A lower bound from overlapping impurity models for a C₁₂H₁₀ dication with one pentagon and one hexagon in the Hubbard model

The neutral parent is C₁₂H₁₀, with the SMILES [CH2]C(=C)C1=Cc2ccccc2[CH]1. Its 12 carbons, numbered in that order, have one π orbital each, and the 13 bonds are 1–2–3, 4–5–…–12, 2–4, 4–12 and 6–11. The Hamiltonian is H = −t Σ hᵢⱼ + U Σ nᵢ↑nᵢ↓, where hᵢⱼ = Σσ (c†ᵢσ cⱼσ + h.c.) hops along a bond. Here t = 1 and U = 1, so energies are in units of t.

We bound E₀, the lowest energy of this finite lattice model with 10 π electrons, by writing H as small impurity models plus free electrons.

Bounds are rounded outwards (lower ones down, upper ones up). Gaps and their percentages come from the printed numbers.

The Hückel levels are −2.394, −1.855, −1.335, −1.194, −0.610, −0.295, 0, 0.824, 1.289, 1.295, 2.081 and 2.194, so 10 free electrons close a shell below a gap of 0.315. The best determinant found gives −12.594 and a Lanczos vector of spin 0 over 627,264 determinants gives E₀ ≤ −12.784. The difference, 0.190, serves as the correlation energy.

Let P be the spin-summed density matrix of free electrons at a temperature τ. For τ = 0.1, the best of seven tried for single atoms, the chemical potential is −0.46 and the occupations, each rounded from its full value, are over 1.99 (×4), 1.65, 0.33, 0.02 and under 0.01 (×5). In P, atom i is tied to just one other orbital, its bath fᵢ ∝ Σ Pᵢⱼcⱼ over j ≠ i. Since n↑n↓ = 0.5(n − 1)² + 0.5(n − 1), we take from H, for each atom, the two-orbital piece 0.5(nᵢ − 1)² − vΣσ(c†ᵢσfᵢσ + h.c.) + a(nᵢ − 1) + b(Σσ f†ᵢσfᵢσ − 1), with fᵢ normalized. What remains has no interaction, and the lowest energies of all the parts add up to a lower bound, although the fᵢ overlap. A piece's lowest energy is taken over all electron numbers. Below, fᵢ is row i of 100P, rounded and without its smallest entries, for the first of the equivalent atoms; v, a and b are tuned; and the slack is the piece's mean in the symmetry-averaged trial state less its bound.

atoms | fᵢ ∝ | v | a | b | energy ≥ | slack
1, 3 | 64c₂ + 48c₃ − 13c₅ − 13c₁₂ + 4c₇ + 4c₁₀ | 0.08 | 0.51 | 0.04 | −0.1064 | 0.026
2 | 64c₁ + 64c₃ + 39c₄ − 7c₆ − 7c₁₁ + 3c₈ + 3c₉ | 0.76 | 0.88 | 0.67 | −1.3008 | 0.008
4 | 57c₅ + 57c₁₂ + 39c₂ − 13c₇ − 13c₁₀ − 7c₆ − 7c₁₁ + 6c₈ + 6c₉ | 0.44 | 0.49 | 0.38 | −0.6686 | 0.040
5, 12 | 57c₄ + 46c₆ − 23c₁₀ + 22c₇ + 18c₁₂ − 13c₁ − 13c₃ − 13c₉ + 4c₈ | 0.17 | 0.09 | −0.15 | −0.1905 | 0.053
6, 11 | 63c₇ + 48c₁₁ + 46c₅ − 26c₉ − 7c₂ − 7c₄ + 3c₈ − 3c₁₀ | 0.3 | 0.29 | 0.25 | −0.4006 | 0.040
7, 10 | 63c₆ + 59c₈ − 23c₁₂ + 22c₅ − 17c₁₀ − 13c₄ + 10c₉ + 4c₁ + 4c₃ − 3c₁₁ | 0.23 | 0.02 | −0.23 | −0.2953 | 0.041
8, 9 | 68c₉ + 59c₇ − 26c₁₁ − 13c₁₂ + 10c₁₀ + 6c₄ + 4c₅ + 3c₂ + 3c₆ | 0.22 | 0.19 | 0.03 | −0.2648 | 0.042

The 12 pieces add up to at least −4.4846. H's one-body matrix less theirs has eigenvalues e = −2.151, −1.747, −1.067, −0.617, −0.614, −0.608 (twice), −0.315, 0.271, 0.596, 0.888 and 1.472, and the remainder is Σ e(n − 1) over those orbitals, plus (U/2)(10 − 12) = −1. With 10 electrons Σ e(n − 1) is at least −7.893, so E₀ ≥ −1 − 7.893 − 4.4846 = −13.3776. The 12 pieces' slacks add up to 0.452, which is 76% of the 0.5936 between this and the upper bound. The pieces take so much hopping that the gap at the Fermi level shrinks from 0.315 to 0.006 in the remainder.

With P unrounded, τ sets how far the baths reach. A piece can also be a bond with its baths (orthogonalized to it and each other), any one-body terms and tuned shares of U. Each bound is found and verified in about 0.3 s for atoms and 2.3 s for bonds, and gaps are shares of the correlation energy.

τ | neighbours' share of Σ Pᵢⱼ², i ≠ j | E₀ ≥ from 12 atoms | gap | E₀ ≥ from 13 bonds | gap
0.1 | 84% | −13.344 | 295% | −12.961 | 93%
0.2 | 88% | −13.399 | 324% | −13.068 | 149%
0.3 | 91% | −13.408 | 328% | −13.091 | 162%
0.5 | 95% | −13.437 | 344% | −13.081 | 156%
0.7 | 97% | −13.486 | 369% | −13.075 | 153%
1 | 99% | −13.544 | 400% | −13.080 | 156%
2 | 99.8% | −13.610 | 435% | −13.096 | 164%

At τ = 0.1, the 18 connected triples with their baths (up to six orbitals, 76 s) give E₀ ≥ −12.842, a gap of 31%. Without baths, the bounds and gaps are −14.756 (1038%) for atoms, −14.122 (704%) for bonds, −13.570 (414%) for triples and −13.282 (262%) for connected sets of four. At best, −12.842 ≤ E₀ ≤ −12.784. At other U, the best of those temperatures give:

U | best determinant | E₀ ≤ | τ | E₀ ≥ from atoms | gap | τ | E₀ ≥ from bonds | gap
0.5 | −13.6812 | −13.7289 | 0.1 | −13.9362 | 435% | 0.1 | −13.8135 | 177%
2 | −10.486 | −11.184 | 0.5 | −12.388 | 172% | 0.1 | −11.644 | 66%
4 | −7.456 | −8.997 | 0.7 | −11.183 | 142% | 1 | −10.138 | 74%
8 | −5.290 | −7.026 | 2 | −10.176 | 181% | 1 | −8.523 | 86%